Bounding an observable with 2-RDM conditions: 8 electrons in 6 orbitals of the molecule C=CC=C=O

The molecule C₄H₄O (SMILES C=CC=C=O, with its heavy atoms numbered from the left). Bond lengths in Å: C3–C4 1.30; C4–O 1.16; C3–H9 1.08. We keep 8 electrons in 6 atom-centred combinations of RHF/6-31G orbitals, and freeze the other 28. They are 1 = sp(O), 2 = sp(C3→H9), 3 = s(H9), 4 = p(O), 5 = p(C3), 6 = p(C4).

H = Σ h_pq E_pq + ½ Σ (pq|rs)(E_pq E_rs − δ_qr E_ps), where E_pq = a_p†a_q + b_p†b_q, and a and b annihilate up and down electrons. Our bounds are for this finite model, defined by these rounded integrals, with h_pq = h_qp, (pq|rs) = (qp|rs) = (rs|pq) and all others zero. All energies are in millihartree.
h11 = −3836, h22 = −2756, h33 = −2148, h44 = −3543, h55 = −2521, h66 = −2734, h12 = −5, h13 = −9, h23 = −423, h45 = −28, h46 = −151, h56 = −113
(11|11) = 887, (11|22) = 186, (11|33) = 154, (11|44) = 754, (11|55) = 186, (11|66) = 328, (22|22) = 801, (22|33) = 495, (22|44) = 202, (22|55) = 603, (22|66) = 334, (33|33) = 813, (33|44) = 165, (33|55) = 374, (33|66) = 239, (44|44) = 823, (44|55) = 203, (44|66) = 374, (55|55) = 595, (55|66) = 337, (66|66) = 644
(14|14) = 115, (16|16) = 4, (23|23) = 13, (25|25) = 66, (26|26) = 2, (35|35) = 4, (45|45) = 1, (46|46) = 4, (56|56) = 6
(11|12) = −2, (11|13) = 3, (11|23) = −1, (11|45) = 15, (11|46) = −15, (11|56) = −9, (22|12) = 2, (22|13) = −1, (22|23) = −6, (22|45) = 13, (22|46) = −7, (22|56) = −16, (33|12) = 1, (33|13) = −4, (33|23) = 18, (33|45) = 4, (33|46) = −3, (33|56) = −5, (44|13) = 2, (44|23) = −1, (44|45) = 16, (44|46) = −7, (44|56) = −12, (55|12) = 1, (55|23) = −14, (55|45) = 11, (55|46) = −7, (55|56) = −9, (66|12) = 2, (66|13) = 1, (66|23) = −2, (66|45) = 2, (66|46) = 1, (66|56) = −12
(14|15) = 3, (14|16) = −10, (14|24) = 1, (14|25) = 1, (14|26) = −1, (15|16) = −1, (15|25) = 1, (16|25) = −1, (16|26) = 1, (23|45) = −1, (23|56) = 1, (24|25) = 3, (25|26) = −6, (25|34) = −1, (25|35) = 2, (25|36) = 1, (45|46) = −1, (45|56) = −1, (46|56) = −1

We want two-sided bounds on A = E54, the bond order between p(O) and p(C3), in the lowest singlet. Which conditions matter for it? The variational 2-RDM (two-electron reduced density matrix) lower bound, or bootstrap, is a semidefinite program. Its unknowns are the one- and two-body moments (expectation values), and it minimizes ⟨H⟩ under conditions that the true state meets. The moments that it finds, the minimizer, need not be those of any state. They can be taken real, and averaged over spin rotations and the changes of orbitals' signs that leave H unchanged. We start with the sum rules ⟨N⟩ = 8, ⟨E_pq N⟩ = 8⟨E_pq⟩ and ⟨S²⟩ = 0, and with ⟨O†O⟩ ≥ 0 for every O that removes two electrons (the P condition), adds two (Q) or moves one (G). To bound A, we minimize ⟨A⟩ or ⟨−A⟩ instead, with the ceiling ⟨H⟩ ≤ −15611.55, which is just above the energy of the trial state. At each step we try further conditions, going on to larger ones, up to a limit, if none gains much. We shortlist them by their results, and from that list keep the cheapest that narrows the range at least two thirds as much as the best. Tables also give the gain in the energy bound.

For orbital 1, say, α1 = a1†a1, β1 = b1†b1, α1′ = 1 − α1, n1 = E11, m1 = 2 − n1, q1 = n1 − 1, S1 is its spin, and s1 projects on single occupation. A configuration lists the number of electrons in each orbital. We compare with a trial state, here the lowest singlet eigenvector, at −15611.562. Its main configurations, with their weights rounded down, are 211211 26.7%, 220211 14.2%, 211220 12.1%, 211121 7.2%, 211112 6.8%, 202211 6.0%. Numbers are computed in floating point unless they are called proved. Proved bounds are rounded outwards. Unproved energies and gains can be off by 1 in their last digit, as we round them so that they add up. Working uses the printed numbers, an expectation value given without working uses the unrounded moments, and a 0 may be a small number rounded.

The trial state has ⟨A⟩ = −0.4046. Adding λA to H, made Hermitian, would change its energy by λ⟨A⟩ − ½χλ² to second order, with χ = 0.424 per hartree. So actual states with a small extra energy g can shift ⟨A⟩ by about √(2χg). P, Q and G bound the energy by −15612.934, which is g = 1.384 below the ceiling, and that suggests a range of ±0.0343. Diagonalizing H + λA for all λ shows that actual singlet states within that g shift it by −0.0338 and +0.0348 at most.

Step 1. The range is −0.4382 to −0.3696, a width of 0.0686. We always look at the end that is further from the trial state's value. Here that is the upper end, the minimizer of ⟨−A⟩. We show a few of the moments, rounded, in units of 10⁻⁴. We mostly pick ones that differ a lot from the trial state's, or that A or a test below depends on.
moment | meaning | trial state | minimizer
m4 | holes in p(O) | 2548 | 2203
q6 | excess electrons in p(C4) | −178 | −513
S2·S3 | spin correlation of sp(C3→H9) and s(H9) | −4273 | −4310
S2·S5 | spin correlation of sp(C3→H9) and p(C3) | 142 | 169
E54 | an electron from p(O) to p(C3) | −4046 | −3696
E65 | an electron from p(C3) to p(C4) | 8205 | 8275
E52² | a pair from sp(C3→H9) to p(C3) | −60 | −105
Against the trial state, the minimizer changes the terms of H that move no electrons by −11.46. Among the others, it saves most on moving an electron from p(C3) to p(C4) (−2.58).

In the first two steps we search separately for broken equations ⟨[H, E_pq]⟩ = 0, and may reserve a numbered test for one of them, even if other kinds of test promise more. To find the other numbered tests, we scan thousands of simple inequalities at the minimizer, and pick a few that it breaks, favouring short ones with a large estimated gain.

(1) An eigenstate's energy doesn't change to first order when p(O) is rotated into p(C4), so ⟨[H, E64]⟩ = 0. We write out the commutator's largest terms, with the moments as plain numbers, and add the others last.
⟨[H, E64]⟩ = ⟨−194.5 + 262 E64n6 − 175 E54 + 197.5 m4 − 48 E65 + 134 E64q5 − 33 E64 + …⟩ = −194.5 + 262(0.2572) − 175(−0.3696) + 197.5(0.2203) − 48(0.8275) + 134(0.2434) − 33(0.4753) + 9.36 ≈ −32.35, which is impossible.

Erdahl's T2 condition is ⟨O†O + OO†⟩ ≥ 0 for any sum O of products of a creator followed by two annihilators. The three-body terms cancel.
(2) This tests the amplitude for moving a pair from sp(C3→H9) to p(C3) with the T2 operators u = a5†a2a3, v = b2†a3b5 and w = b5†b2a3, writing (u,v) for ⟨u†v + vu†⟩.
(u,u) = ⟨α2α3α5′ + α2′α3′α5⟩ = ⟨α5 + α2α3 − α2α5 − α3α5⟩ = 6358 + 0 − 3668 − 2690 = 0
(v,v) = ⟨β2′α3β5 + β2α3′β5′⟩ = ⟨β2 − β2α3 − β2β5 + α3β5⟩ = 5770 − 2874 − 3668 + 2803 = 2031
(w,w) = ⟨β2α3β5′ + β2′α3′β5⟩ = ⟨β5 + β2α3 − β2β5 − α3β5⟩ = 6358 + 2874 − 3668 − 2803 = 2761
(u,v) = ⟨−a5†b5†b2a2⟩ = 52
(u,w) = ⟨a2†b5†b2a5⟩ = −113
(v,w) = 0
For O = 20u − v + w, (O,O) = 400(0) + 2031 + 2761 − 40(52) + 40(−113) − 2(0) = −1808, which is impossible. The trial state gives 2605.

T1 is like T2, but for products of three annihilators. Braces limit O to some orbitals. Three sets in braces give the orbitals for each of O's three factors. We can ask that a few orbitals have a positive reduced density matrix, with only the electron numbers and spins that the other orbitals can complete. Its higher moments are new unknowns, shared with any other condition on those orbitals. The Brillouin conditions are ⟨[H, E_pq]⟩ = 0, which holds in any eigenstate.
A condition's cost is its number of Lagrange multipliers: one for an equation or inequality, and r(r + 1)/2 for each spin block with r rows, which makes 2034 for P, Q and G.
To search for good orbitals for a type of condition, we estimate the gains of many choices for the end that we look at, solve with up to three of the most promising, and list the best for that end. Other candidates may just take the orbitals of a numbered test. In all we solve with 15 conditions, and list 7.
condition | cost | energy gain | least ⟨A⟩ | greatest ⟨A⟩ | width
(1) alone | 1 | 0.000 | −0.4162 | −0.3899 | 0.0263
(2) with any coefficients | 6 | 0.422 | −0.4327 | −0.3755 | 0.0572
Brillouin conditions | 15 | 0.000 | −0.4142 | −0.3916 | 0.0226
T2 on {2,3} | 39 | 0.001 | −0.4382 | −0.3696 | 0.0686
T2 on {3,5}†{3}{2,6} | 46 | 0.453 | −0.4325 | −0.3763 | 0.0562
density matrix of {2,3,5} | 91 | 1.123 | −0.4195 | −0.3897 | 0.0298
T1 on {3}{2,3,5}{3,4,5,6} | 135 | 0.881 | −0.4256 | −0.3843 | 0.0413
The Brillouin conditions close 0% of the energy gap, but 67% of the range. We keep (1) alone.

Step 2. We look at the upper end, the minimizer of ⟨−A⟩.
moment | meaning | trial state | minimizer
S2·S5 | spin correlation of sp(C3→H9) and p(C3) | 142 | 176
S4·S5 | spin correlation of p(O) and p(C3) | −893 | −1019
E54 | an electron from p(O) to p(C3) | −4046 | −3899
E64 | an electron from p(O) to p(C4) | 5029 | 5080
E65n6 | an electron from p(C3) to p(C4), times electrons in p(C4) | 3755 | 3505

(3) An eigenstate's energy doesn't change to first order when p(C3) is rotated into p(C4), so ⟨[H, E65]⟩ = 0.
⟨[H, E65]⟩ = ⟨−244 E65 + 295 E65n6 − 185 E54 + 246 E65m5 − 181.5 q5 − 269 E65q2 − 64 E25E62 + …⟩ = −244(0.8008) + 295(0.3505) − 185(−0.3899) + 246(0.2267) − 181.5(0.2759) − 269(0.1315) − 64(−0.4554) + 6.11 ≈ −14.29, which is impossible.

(4) This tests the amplitude for moving two electrons from sp(C3→H9) and s(H9) to p(C3) and p(C4) with the T2 operators u = a5†a2a3, v = b3†a3b6 and w = b5†b2a3.
(u,u) = ⟨α2α3α5′ + α2′α3′α5⟩ = ⟨α5 + α2α3 − α2α5 − α3α5⟩ = 6379 + 0 − 3686 − 2693 = 0
(v,v) = ⟨α3β3′β6 + α3′β3β6′⟩ = ⟨β3 − α3β3 + α3β6 − β3β6⟩ = 4227 − 1353 + 2007 − 2090 = 2791
(w,w) = ⟨β2α3β5′ + β2′α3′β5⟩ = ⟨β5 + β2α3 − β2β5 − α3β5⟩ = 6379 + 2874 − 3686 − 2811 = 2756
(u,v) = ⟨−a5†b6†b3a2⟩ = −85
(u,w) = ⟨a2†b5†b2a5⟩ = −117
(v,w) = ⟨−b5†b6†b3b2⟩ = 0
For O = 20u + v + w, (O,O) = 400(0) + 2791 + 2756 + 40(−85) + 40(−117) + 2(0) = −2533, which is impossible. The trial state gives 2970.

T2′ extends T2 by letting each of its two squares add its own single annihilators, on any of the same orbitals, to O. Doublet or quartet limits O to that spin. A triangle inequality says that the probabilities of an occupation pattern on three spin orbitals and of its opposite have a nonnegative sum.
We solve with 12 conditions, and list 8.
condition | cost | energy gain | least ⟨A⟩ | greatest ⟨A⟩ | width
(3) alone | 1 | 0.000 | −0.4146 | −0.3909 | 0.0237
(4) alone | 1 | 0.165 | −0.4159 | −0.3915 | 0.0244
(4) with any coefficients | 6 | 0.453 | −0.4144 | −0.3930 | 0.0214
Brillouin conditions | 15 | 0.000 | −0.4142 | −0.3916 | 0.0226
quartet T2 on {2,3,5} | 45 | 0.344 | −0.4148 | −0.3920 | 0.0228
T2′ on {5}†{2}{2,3} | 46 | 0.342 | −0.4149 | −0.3922 | 0.0227
density matrix of {2,3,5} | 91 | 1.123 | −0.4101 | −0.3988 | 0.0113
all triangle inequalities | 440 | 0.003 | −0.4161 | −0.3899 | 0.0262
The Brillouin conditions close 0% of the energy gap, and 14% of the range. We keep the density matrix of {2,3,5}.

Step 3. We look at the upper end, the minimizer of ⟨−A⟩.
moment | meaning | trial state | minimizer
s5 | p(C3) singly occupied | 5898 | 6002
S4·S5 | spin correlation of p(O) and p(C3) | −893 | −942
E54 | an electron from p(O) to p(C3) | −4046 | −3988
E64 | an electron from p(O) to p(C4) | 5029 | 5059
E65² | a pair from p(C3) to p(C4) | 2397 | 2284

The stability condition is ⟨[O†, [H, O]]⟩ ≥ 0 for every combination O of the E_pq, which keeps N and S and so can't lower the energy.
We solve with 24 conditions, and list 10. From a long list like this one we also drop some at random, but never the best of all for that end.
condition | cost | energy gain | least ⟨A⟩ | greatest ⟨A⟩ | width
Brillouin conditions | 15 | 0.001 | −0.4093 | −0.3996 | 0.0097
T2′ on {1,2} | 81 | 0.000 | −0.4101 | −0.3988 | 0.0113
T2 on {4,5,6}†{2,3}{2,3} | 84 | 0.055 | −0.4095 | −0.3995 | 0.0100
density matrix of {4,5,6} | 91 | 0.072 | −0.4091 | −0.3996 | 0.0095
T1 on {2,5}{2,5,6}{3,4,5,6} | 328 | 0.068 | −0.4094 | −0.3997 | 0.0097
all triangle inequalities | 440 | 0.000 | −0.4101 | −0.3988 | 0.0113
stability condition | 666 | 0.000 | −0.4101 | −0.3988 | 0.0113
T1 on {2,5,6}{2,3,4,6}{3,4,5,6} | 796 | 0.104 | −0.4088 | −0.4001 | 0.0087
T1 on {2,3,4,5,6} | 875 | 0.105 | −0.4088 | −0.4001 | 0.0087
T2 on {2,3,4,5,6}†{2,3}{2,3,5} | 940 | 0.103 | −0.4089 | −0.4001 | 0.0088
We keep the density matrix of {4,5,6}.

For comparison, we add whole conditions to P, Q and G in place of ours.
condition | cost | energy gap | width | width with the Brillouin conditions too
all of T1 | 2695 | 0.133 | 0.0222 | 0.0072
all of T2′ | 30201 | 0.007 | 0.0079 | 0.0026

For the conditions that we kept, the Lagrange multipliers write A and −A as constants plus terms with nonnegative expectation values (sum-of-squares certificates, too long to print). Rounding them and the trial state, checking in exact arithmetic and rounding the result outwards proves −0.4092 ≤ ⟨A⟩ ≤ −0.3995.